Sums of squares for a spin-½ chain of period two with XZX, ZIZ, YY and ZX terms

Each cell n ∈ ℤ has two spins ½, with Pauli matrices (Xₙ, Yₙ, Zₙ) and (X′ₙ, Y′ₙ, Z′ₙ), and

H = Σₙ [−X′ₙZₙ₊₁X′ₙ₊₁ + ZₙZₙ₊₁ + 0.25 Y′ₙYₙ₊₁ + 1.5 ZₙX′ₙ].

Bound the ground-state energy per cell, e, by writing H as a constant plus squares.

Bounds are rounded outwards (lower ones down, upper ones up). Gaps come from the printed numbers.

Term by term, e ≥ −3.75. Anticommuting terms do better: (0.25Y′₁Y₂ + 1.5Z₁X′₁)² = 2.3125, which leaves Z₁Z₂ and −X′₁Z₂X′₂, so e ≥ −1 − √2.3125 − 1 ≥ −3.521.

A square A†A has a nonnegative mean, and a Pauli string's lies in [−1, 1]. Write ≃ for equality once summed over translates.
A = 8 + 4Z₁X′₁ + Y′₁Y₂ + 4Z₁Z₂ has A†A = 97 + 64Z₁X′₁ + 32X′₁Z₂ + 16Y′₁Y₂ + 64Z₁Z₂.
B = 1 − X′₁ + Z₂X′₂ − X′₁Z₂X′₂ has B†B = 4 − 4X′₁ + 4Z₂X′₂ − 4X′₁Z₂X′₂ ≃ 4 − 4X′₁ + 4Z₁X′₁ − 4X′₁Z₂X′₂.
C = 1 + X′₂ − X′₁Z₂ − X′₁Z₂X′₂ has C†C = 4 + 4X′₂ − 4X′₁Z₂ − 4X′₁Z₂X′₂ ≃ 4 + 4X′₁ − 4X′₁Z₂ − 4X′₁Z₂X′₂.
The summand of H is then ≃ 0.015625 A†A + 0.125 B†B + 0.125 C†C − 2.515625, so e ≥ −2.515625.

Matrix-product states of bond dimension χ give e ≤ −2.506513 (χ = 2 to 32). From its unrounded means, the best has ⟨A†A⟩ = 0.5274, ⟨B†B⟩ = 0.00697 and ⟨C†C⟩ < 0.0001. With their weights, and neglecting any below 0.0001, these contribute 0.00824 + 0.00087 = 0.00911, which up to rounding is its excess over −2.515625. The best product state found has −2.500000, which puts the correlation energy at about 0.006513. Gaps to −2.506513 below are fractions of that.

A semidefinite program finds the best squares built from all strings, of limited length, in a window of sites (ordered 1, 1′, 2, …), with leftover terms of H bounded by their size:

most factors | most sites spanned | window | strings | e ≥ | gap | time
1 | 1 | 4 | 13 | −3.75 | 191× | 0.01 s
1 | 1 | 12 | 37 | −3.75 | 191× | 0.02 s
2 | 2 | 4 | 40 | −2.711 | 31× | 0.02 s
2 | 2 | 10 | 112 | −2.689 | 28× | 0.04 s
2 | 3 | 6 | 100 | −2.5098 | 50% | 0.04 s
3 | 3 | 4 | 112 | −2.5130 | 99.6% | 0.03 s
3 | 3 | 6 | 208 | −2.50667 | 2.4% | 0.09 s
2 | 3 | 10 | 184 | −2.5086 | 32% | 0.07 s
3 | 3 | 8 | 304 | −2.506536 | 0.35% | 0.2 s
3 | 3 | 12 | 496 | −2.506526 | 0.20% | 0.6 s
3 | 4 | 6 | 397 | −2.50667 | 2.4% | 0.2 s
4 | 4 | 6 | 640 | −2.50667 | 2.4% | 0.8 s
4 | 4 | 8 | 1024 | −2.506536 | 0.35% | 2 s

So −2.506526 ≤ e ≤ −2.506513. The lower bound comes from the row (3, 3, 12), by a separate certificate that is not printed.

uncertified mean | best row's optimum | trial state
X′ₙZₙ₊₁X′ₙ₊₁ | 0.001 | 0.001
ZₙZₙ₊₁ | −0.997 | −0.997
Y′ₙYₙ₊₁ | −0.052 | −0.052
ZₙX′ₙ | −0.997 | −0.997
X′ₙ | 0.001 | 0.001
X′ₙZₙ₊₁ | 1.000 | 1.000